Entropy of multiple bonds with restricted valence on the square lattice

Each edge of the infinite square lattice has a bond order from 0 to 2, and the four orders at a vertex must sum to 2 or 5. All such assignments have weight 1. Bound κ = lim Z^(1/N), where Z sums these weights on a rectangle of N vertices, with the outgoing edges free. The entropy per vertex is ln κ.

Bounds are rounded outwards (lower ones down, upper ones up), and the gaps between them come from the printed numbers.

Let λₙ and μₙ be the growth factors of Z per row on an open strip and on a cylinder, with rows of n vertices. Building Z column by column instead uses a matrix S that is symmetric, because the weights are mirror symmetric. Rayleigh's principle for S, with half of a strip as trial vector, gives κ^(n−m) ≥ λₙ/λₘ for even m < n, and tr Sⁿ gives κⁿ ≤ μₙ for even n (Calkin–Wilf).

Each growth factor is the top eigenvalue of a transfer matrix T, in which a row stands for the n edges that lead to the next. Rows equivalent under spatial symmetry or exchanging 0 with 1 form one class, as do those joined by a slash, which continue alike. Entry (i, j) sums the weights of all rows of class j that can follow one of class i. Rows that are forbidden, or that nothing can follow, are left out.

With no vertices a row is one free edge, so λ₀ = 3.
Strip of 1, on 0, 2: T = [6 3; 6 2], so λ₁ = 4 + √22 ≈ 8.6904.
Strip of 2, on 00/01, 02, 22: T = [12 12 3; 12 10 2; 12 8 2] has the characteristic factor x³ − 24x² − 32x + 24, so λ₂ ≈ 25.231.
Cylinder of 2, joined both ways round, on 00, 01, 02, 22: T = [6 0 0 3; 0 3 6 0; 0 3 5 0; 6 0 0 2] has the characteristic factor x² − 8x − 6, so μ₂ = 4 + √22 ≈ 8.6904.
Strip of 3, on 000/001/010, 002/012, 020/021, 022, 202, 222: T = [24 24 12 12 6 3; 24 20 12 10 4 2; 24 24 8 8 6 2; 24 20 8 8 4 2; 24 16 12 8 3 1; 24 16 8 8 2 2] maps (56, 50, 50, 46, 45, 42) to (4092, 3668, 3666, 3376, 3289, 3086), so 4092/56 ≤ λ₃ ≤ 3086/42. Numerically, λ₃ ≈ 73.241.
Cylinder of 3, on 000/001, 002, 012, 022, 222: T = [8 6 6 6 1; 8 4 6 6 0; 8 6 5 4 1; 8 6 4 3 1; 8 0 6 6 0] maps (28, 25, 25, 23, 21) to (683, 612, 612, 564, 512), so 512/21 ≤ μ₃ ≤ 564/23. Numerically, μ₃ ≈ 24.454.
Strip of 4, on 0000/0001/0010/0011/0101/0110, 0002/0012/0102/0112, 0020/0021/0120/0121, 0022/0122, 0202/0212, 0220/0221, 0222, 2002, 2012, 2022, 2222: T = [48 48 48 24 24 12 12 6 6 12 3; 48 40 48 20 20 12 10 4 4 8 2; 48 48 40 20 20 8 8 6 6 10 2; 48 40 40 20 16 8 8 4 4 8 2; 48 40 40 16 18 8 6 4 4 7 1; 48 48 32 16 16 8 8 6 6 8 2; 48 40 32 16 12 8 8 4 4 6 2; 48 32 48 16 16 12 8 4 2 4 2; 48 32 48 16 16 12 8 2 3 6 1; 48 32 40 16 14 8 6 2 3 6 1; 48 32 32 16 8 8 8 4 2 4 2] maps (45, 40, 40, 37, 36, 37, 34, 36, 36, 33, 31) to (9525, 8538, 8532, 7858, 7650, 7854, 7180, 7654, 7653, 7045, 6578), so 7180/34 ≤ λ₄ ≤ 7045/33. Numerically, λ₄ ≈ 212.61.
Cylinder of 4, on 0000/0011, 0001/0101, 0002/0012, 0022, 0102, 0122, 0202, 0212, 0222, 2222: T = [18 0 0 24 24 0 0 12 0 3; 0 15 36 0 0 12 6 0 12 0; 0 15 33 0 0 10 5 0 9 0; 18 0 0 18 20 0 0 8 0 2; 18 0 0 20 22 0 0 10 0 2; 0 15 30 0 0 9 4 0 8 0; 0 15 30 0 0 8 5 0 6 0; 18 0 0 16 20 0 0 9 0 1; 0 15 27 0 0 8 3 0 7 0; 18 0 0 16 16 0 0 4 0 2] has the characteristic factor x⁵ − 69x⁴ − 158x³ + 894x² + 40x − 72, so μ₄ ≈ 71.047.

Each eigenvalue lies between a Rayleigh quotient and the largest ratio (Tv)ᵢ/vᵢ of a positive vector (Collatz–Wielandt), and what follows uses those enclosures unrounded, or the exact values. The table takes the best m, and gives the least gap so far in ln κ over the entropy, Δ ≈ 1.07 per vertex.
n | m | κ ≥ | κ ≤ | gap/Δ | time
1 | 0 | 2.8968 | – | – | <0.01 s
2 | 0 | 2.9000 | 2.9480 | 1.5% | <0.01 s
3 | 2 | 2.9028 | – | 1.4% | <0.01 s
4 | 2 | 2.90288 | 2.90326 | 0.012% | <0.01 s
5 | 4 | 2.90289 | – | 0.012% | <0.01 s
6 | 4 | 2.9028912 | 2.9028963 | 0.00016% | 0.01 s
7 | 6 | 2.9028912 | – | 0.00016% | 0.01 s
8 | 6 | 2.902891256 | 2.902891340 | 2.7×10⁻⁶% | 0.1 s
9 | 8 | 2.902891256 | – | 2.7×10⁻⁶% | 0.09 s
10 | 8 | 2.9028912563 | 2.9028912580 | 5.5×10⁻⁸% | 1 s

Parity matters here: λ₂/λ₁ = 2.90327 exceeds κ and μ₃^(1/3) = 2.90257 is below κ. The trial vector may also weight the states 0, 1, 2 along each side of the strip: (10, 10, 9) lifts √(λ₂/λ₀) from 2.900034 to 2.902830, and (10, 10, 9) lifts √(λ₄/λ₂) from 2.90288007 to 2.90289115.

Altogether 1.06570722526 ≤ ln κ ≤ 1.06570722585. With activities exp(∓0.0001/2) for state 2, μ₁₀ gives κ ≤ 2.9028064356 and κ ≤ 2.9029760848. By convexity, with κ ≥ 2.9028912563, its share ρ of the edges obeys 0.292198 ≤ ρ ≤ 0.292217.